Enclosing the natural occupation numbers of luminol

Luminol, C₈H₇N₃O₂, has the SMILES Nc1cccc2c(=O)[nH][nH]c(=O)c12, whose order numbers its heavy atoms. It is held planar, with these (y, z) in Å: N1 (−1.36, −2.35), C2 (−0.26, −1.54), C3 (1.04, −2.10), C4 (2.17, −1.29), C5 (2.06, 0.10), C6 (0.79, 0.68), C7 (0.71, 2.16), O8 (1.67, 2.92), N9 (−0.57, 2.66), N10 (−1.72, 1.88), C11 (−1.71, 0.51), O12 (−2.80, −0.09), C13 (−0.38, −0.12), H on N1 (−1.26, −3.35), H on N1 (−2.28, −1.91). The other hydrogens lie on the outer bisectors, with C–H = 1.09 Å and N–H = 1.01 Å. Ĥ is the Coulomb Hamiltonian of 8 of its 16 valence π electrons (84 electrons in all are frozen) in 8 orbitals: π₅² π₆² π₇² π₈² of Hartree–Fock (RHF) in 6-31G, and the lowest 4 of the 5 virtual π combinations closest to the STO-3G space. Its rounded integrals define a finite-basis problem, not the continuum one. Energies are in mEh, with totals counted from E(RHF) = −619.836 Eh. The Fock levels are π₅ −457 (34% on N1), π₆ −371, π₇ −356, π₈ −303 (26% on N1), π₉ 128 (19% on C6), π₁₀ 184 (23% on C2), π₁₁ 278 (23% on C11) and π₁₂ 308. Percentages are uncertified weights of orbitals on atoms and, below, of vectors in excitations i → a of the RHF determinant (only the largest are listed).

ψ is the lowest of 1764 ¹A′ states (in Cs), and n₁ ≥ … ≥ n₈ are the eigenvalues of its spin-summed one-electron density matrix. Given sharp floors L under its energy and β under the next level, bound them from the energies E and occupations of trial states φ: the normalized Møller–Plesset wavefunctions through a given order. Bounds are rounded outwards. Widths are taken from the printed bounds; other table entries, intermediate steps and diagnostics use unrounded values.

As an exception, sums of occupations come from their rounded bounds. The margin (±) from Weyl's inequality is rounded up.

The second ¹A′ level (77% π₈ → π₉), rounded down, is β = 196. A verified Cholesky factorization of Ĥ − β plus a rank-one term proves that only ψ lies below it (this step needs the whole matrix, and is not timed below). A converged Temple bound gives L ≈ −42.659. By Eckart, the angle between φ and ψ has sin²θ ≤ (E − L)/(β − L). Half of any orbital's occupation is a probability, sin²α, and no measurement separates two states by more than their angle, so α moves by at most θ. By min–max this holds for each n_k.

Order 2 lies 1.2979 above L, so θ ≤ arcsin √(1.2979/238.659) ≈ 0.07382. Its n₅ = 0.0389 has α = 0.1398, so ψ's lies between 2 sin²(0.1398 − θ) and 2 sin²(0.1398 + θ), in [0.008, 0.090]. Its n₄ = 1.9649 has α = 1.4378, so ψ's lies between 2 sin²(1.4378 − θ) and 2 sin²(1.4378 + θ), in [1.915, 1.994]. Weyl's inequality with the trace distance gives only n₅ = 0.0389 ± 0.148, which does not even prove it positive. The last column divides by the uncertified true n₅ = 0.0526.
φ | dimension | ms to find φ | E − L | θ ≤ | true θ (uncertified) | n₄ of φ | of ψ | n₅ of φ | of ψ | width/n₅
RHF | 1 | <0.1 | 42.7 | 0.437 | 0.24 | 2 | [1.642, 2] | 0 | [0, 0.358] | 6.8
order 1 | 153 | 3 | 6.03 | 0.160 | 0.10 | 1.9789 | [1.865, 2] | 0.0232 | [0, 0.140] | 2.7
order 2 | 1195 | 5 | 1.30 | 0.0739 | 0.047 | 1.9649 | [1.915, 1.994] | 0.0389 | [0.008, 0.090] | 1.6
order 3 | 1747 | 7 | 0.301 | 0.0355 | 0.023 | 1.9578 | [1.934, 1.976] | 0.0463 | [0.027, 0.071] | 0.84
order 4 | 1764 | 9 | 0.0700 | 0.0172 | 0.011 | 1.9543 | [1.943, 1.964] | 0.0498 | [0.039, 0.062] | 0.44
order 6 | 1764 | 13 | 0.00370 | 0.00394 | 0.0025 | 1.9519 | [1.9494, 1.9543] | 0.0521 | [0.0496, 0.0547] | 0.097
order 8 | 1764 | 17 | 0.000187 | 0.000885 | 0.00055 | 1.9514 | [1.9508, 1.9520] | 0.0526 | [0.0519, 0.0532] | 0.025

With order 8's θ ≤ 0.000885:
occupation | φ's natural orbital | in φ | α | in ψ
n₁ | 86% π₅ | 1.99313 | 1.51215 | [1.99292, 1.99334]
n₂ | 95% π₇ | 1.98344 | 1.47968 | [1.98312, 1.98377]
n₃ | 65% π₆ | 1.95611 | 1.42211 | [1.9555, 1.9567]
n₄ | 58% π₈ | 1.95138 | 1.41424 | [1.9508, 1.9520]
n₅ | 82% π₉ | 0.05255 | 0.16282 | [0.0519, 0.0532]
n₆ | 63% π₁₀ | 0.04192 | 0.14528 | [0.0414, 0.0425]
n₇ | 85% π₁₂ | 0.01346 | 0.08212 | [0.01317, 0.01375]
n₈ | 67% π₁₁ | 0.00801 | 0.06332 | [0.00778, 0.00824]

The weak occupations, from n₅ on, add up to [0.1142, 0.1177], while 8 less the others gives [0.1141, 0.1177]. Between 0.02 and 1.98, a common rule for choosing active orbitals, lie n₃ to n₆, and provably no others. Lowering L by 0.1 would widen n₅ to [0.040, 0.067], by 1 to [0.019, 0.102] and by 10 to [0, 0.255].